Spin conditions in density-matrix bounds: CO⁻ at 1.8 Å, (9e, 7o)

The bond is stretched from 1.22 to 1.8 Å. H is the Coulomb Hamiltonian of 9 electrons in the 7 natural orbitals of a ²B₁ CASSCF/cc-pVTZ solution, with 3 inner orbitals (3 a₁) kept full. This finite model is defined by its integrals in double precision, and its lower bounds say nothing about the continuum.

Orbitals (C2v labels; main atomic weights):
1 (a₁): C 2sσ
2 (b₁): O 2pπ
3 (a₁): σ; O 2p 65%, C 2p 34%
4 (b₂): π; O 2p 73%, C 2p 26%
5 (b₁): C 2pπ
6 (b₂): π*; C 2p 70%, O 2p 26%
7 (a₁): σ*; C 2p 59%, O 2p 30%

The determinant Φ with occupations |2222100⟩ and unpaired spins up lies at −112.4676 hartree. E is H's lowest doublet eigenvalue, in millihartree (mEh) from there, and −E will be called the correlation energy. How much does each way of imposing the spin tighten the lower bound, and can the bounds order the doublet and the quartet of this H?

Energy bounds are rounded outwards (lower ones down, upper ones up). The gaps and percentages that follow come from the printed numbers.

⟨H⟩ is linear in the one- and two-electron density matrices (the moments), so its minimum under conditions that every state obeys is a lower bound, here certified in interval arithmetic. The minimizing moments are called the optimum. With annihilators a, occupations n = a†a and their total N, ⟨B†B⟩ ≥ 0 for any linear combination B of monomials aa (D), a†a† (Q) or a†a (G). For aaa (T1) or a†aa (T2), the three-electron terms cancel in ⟨B†B + BB†⟩ ≥ 0. T2′ is ⟨B†B + CC†⟩ ≥ 0, where C is of type a†aa and B adds single annihilators to it.

Full CI (124 ²B₁ functions) gives a state Ψ with the leading weights |2222100⟩ 0.840, |2220120⟩ 0.047, |2211111⟩ 0.032, |2202102⟩ 0.019, |2121210⟩ 0.016, |2221110⟩ 0.013 and occupations 1.986, 1.966, 1.903, 1.822, 1.033, 0.187, 0.103. Ψ proves E ≤ −161.18 and is numerically exact, so a lower bound's gap to that is its own slack. The lowest quartet (⁴B₁, led by |2221110⟩ 0.915, |2201112⟩ 0.025) is at most −74.13 and the lowest sextet (⁶B₁, led by |2211111⟩ 0.838, |1221111⟩ 0.122) is at most 143.9.

With only ⟨X(N − 9)⟩ = 0, for X = 1 or a†a, every spin is admitted. ⟨X(S_z − 1/2)⟩ = 0 admits every S ≥ 1/2. ⟨S²⟩ = 3/4 can also be put on spin-averaged moments. One can also fix ⟨S²⟩ together with any S_z of the doublet. In the top component, S_z = 1/2, which is Ψ's and has 5 ↑ and 4 ↓ electrons, ⟨S₋S₊⟩ = 3/4 − 1/2×3/2 = 0, so ⟨XS₊⟩ = 0 as well.

Lower bounds on E, with gaps over the correlation energy:
imposed | moments | DQG | DQG+T1 | DQG+T1+T2′ | seconds | ⟨S²⟩ at DQG
no spin | 209 | −182.0 (13%) | −177.28 (10%) | −165.23 (2.5%) | 0.05/0.09/0.5 | 0.86
S², averaged | 209 | −181.5 (13%) | −177.07 (9.9%) | −165.18 (2.5%) | 0.05/0.1/0.5 | 0.75
S_z = 1/2 alone | 503 | −176.85 (9.7%) | −173.39 (7.6%) | −164.35 (2.0%) | 0.2/0.4/2.4 | 0.80
S², S_z = 1/2, S₊ | 503 | −175.96 (9.2%) | −172.97 (7.3%) | −164.23 (1.9%) | 0.2/0.3/2.4 | 0.75

The top component closes 27% of the averaged DQG gap.

With S_z = 1/2 alone, the DQG optimum breaks ⟨XS₊⟩ = 0 for X = a†₅↓a₅↑.
term of XS₊ | Ψ | that optimum
a†₁↑a†₅↓a₅↑a₁↓ | 0.000 | 0.001
a†₂↑a†₅↓a₅↑a₂↓ | 0.000 | 0.000
a†₃↑a†₅↓a₅↑a₃↓ | 0.000 | 0.004
a†₄↑a†₅↓a₅↑a₄↓ | −0.007 | −0.007
n₅↓ − n₅↑n₅↓ | 0.010 | 0.031
a†₅↓a†₆↑a₆↓a₅↑ | −0.001 | 0.011
a†₅↓a†₇↑a₇↓a₅↑ | −0.001 | −0.007
sum | 0.001 (0 before rounding) | 0.033

Even in the top component, the DQG optimum violates T1, for example on orbitals 1 [C 2sσ], 4 [π] and 6 [π*]. Take B₁ = a₄↓a₁↓a₁↑ and B₂ = a₆↓a₆↑a₄↓ (braces are anticommutators).
rounded mean of | Ψ | DQG
{B₁†, B₁} = n₁↑n₁↓n₄↓ + (1−n₁↑)(1−n₁↓)(1−n₄↓) = 1 − n₁↑ − n₁↓ − n₄↓ + n₁↑n₁↓ + n₁↑n₄↓ + n₁↓n₄↓ | 0.905 | 0.904
{B₂†, B₂} = n₄↓n₆↑n₆↓ + (1−n₄↓)(1−n₆↑)(1−n₆↓) | 0.005 | −0.003
{B₁†, B₂} = [n₄↓ + (1−n₄↓)]a†₁↑a†₁↓a₆↓a₆↑ = a†₁↑a†₁↓a₆↓a₆↑ | −0.058 | −0.078
The last column's −0.003 for B₂ is already impossible, and the cross term makes it worse. For B = B₁ + 7B₂, ⟨B†B + BB†⟩ = 0.904 − 49×0.003 − 14×0.078 = −0.335, against 0.338 in Ψ. Alone, this 2×2 block gives E ≥ −175.75, closing 1.4% of the gap.

There too, the DQG optimum violates T2, for example on orbitals 3 [σ], 6 [π*] and 7 [σ*]. Take B₁ = a†₆↑a₇↓a₃↑ and B₂ = a†₆↓a₇↓a₃↓.
rounded mean of | Ψ | DQG
{B₁†, B₁} = n₃↑(1−n₆↑)n₇↓ + (1−n₃↑)n₆↑(1−n₇↓) = n₆↑ − n₃↑n₆↑ + n₃↑n₇↓ − n₆↑n₇↓ | 0.014 | 0.004
{B₂†, B₂} = n₃↓(1−n₆↓)n₇↓ + (1−n₃↓)n₆↓(1−n₇↓) | 0.007 | 0.003
{B₁†, B₂} = −[n₇↓ + (1−n₇↓)]a†₃↑a†₆↓a₆↑a₃↓ = −a†₃↑a†₆↓a₆↑a₃↓ | −0.005 | −0.010
In the last column the cross term's size exceeds the Cauchy–Schwarz limit √(0.004×0.003) = 0.003. For B = B₁ + B₂, ⟨B†B + BB†⟩ = 0.004 + 0.003 − 2×0.010 = −0.013, against 0.011 in Ψ. Alone, this 2×2 block gives E ≥ −175.86, closing 0.7% of the gap.

With averaged moments, the DQG optimum violates T1, for example on orbitals 2 [O 2pπ] and 5 [C 2pπ]. For B = a₅↓a₅↑a₂↑, {B†, B} = n₂↑n₅↑n₅↓ + (1−n₂↑)(1−n₅↑)(1−n₅↓) = 1 − n₂↑ − n₅↑ − n₅↓ + n₂↑n₅↑ + n₂↑n₅↓ + n₅↑n₅↓ has the mean 0.016 in the averaged Ψ, but −0.016 in that optimum.

The quartet is bounded with averaged moments and ⟨S²⟩ = 15/4. With the top component's bounds and the two trial energies, that encloses its height above the doublet.
conditions | quartet ≥ | at least | at most
DQG | −105.5 | −105.5 − (−161.18) = 55.68 | −74.13 − (−175.96) = 101.83
DQG+T1 | −90.71 | −90.71 − (−161.18) = 70.47 | −74.13 − (−172.97) = 98.84
DQG+T1+T2′ | −83.08 | −83.08 − (−161.18) = 78.10 | −74.13 − (−164.23) = 90.10
DQG proves that the doublet is the lower of the two in these orbitals, and the last rung pins the splitting to a width of 12.00, or 14% of the trial energies' difference.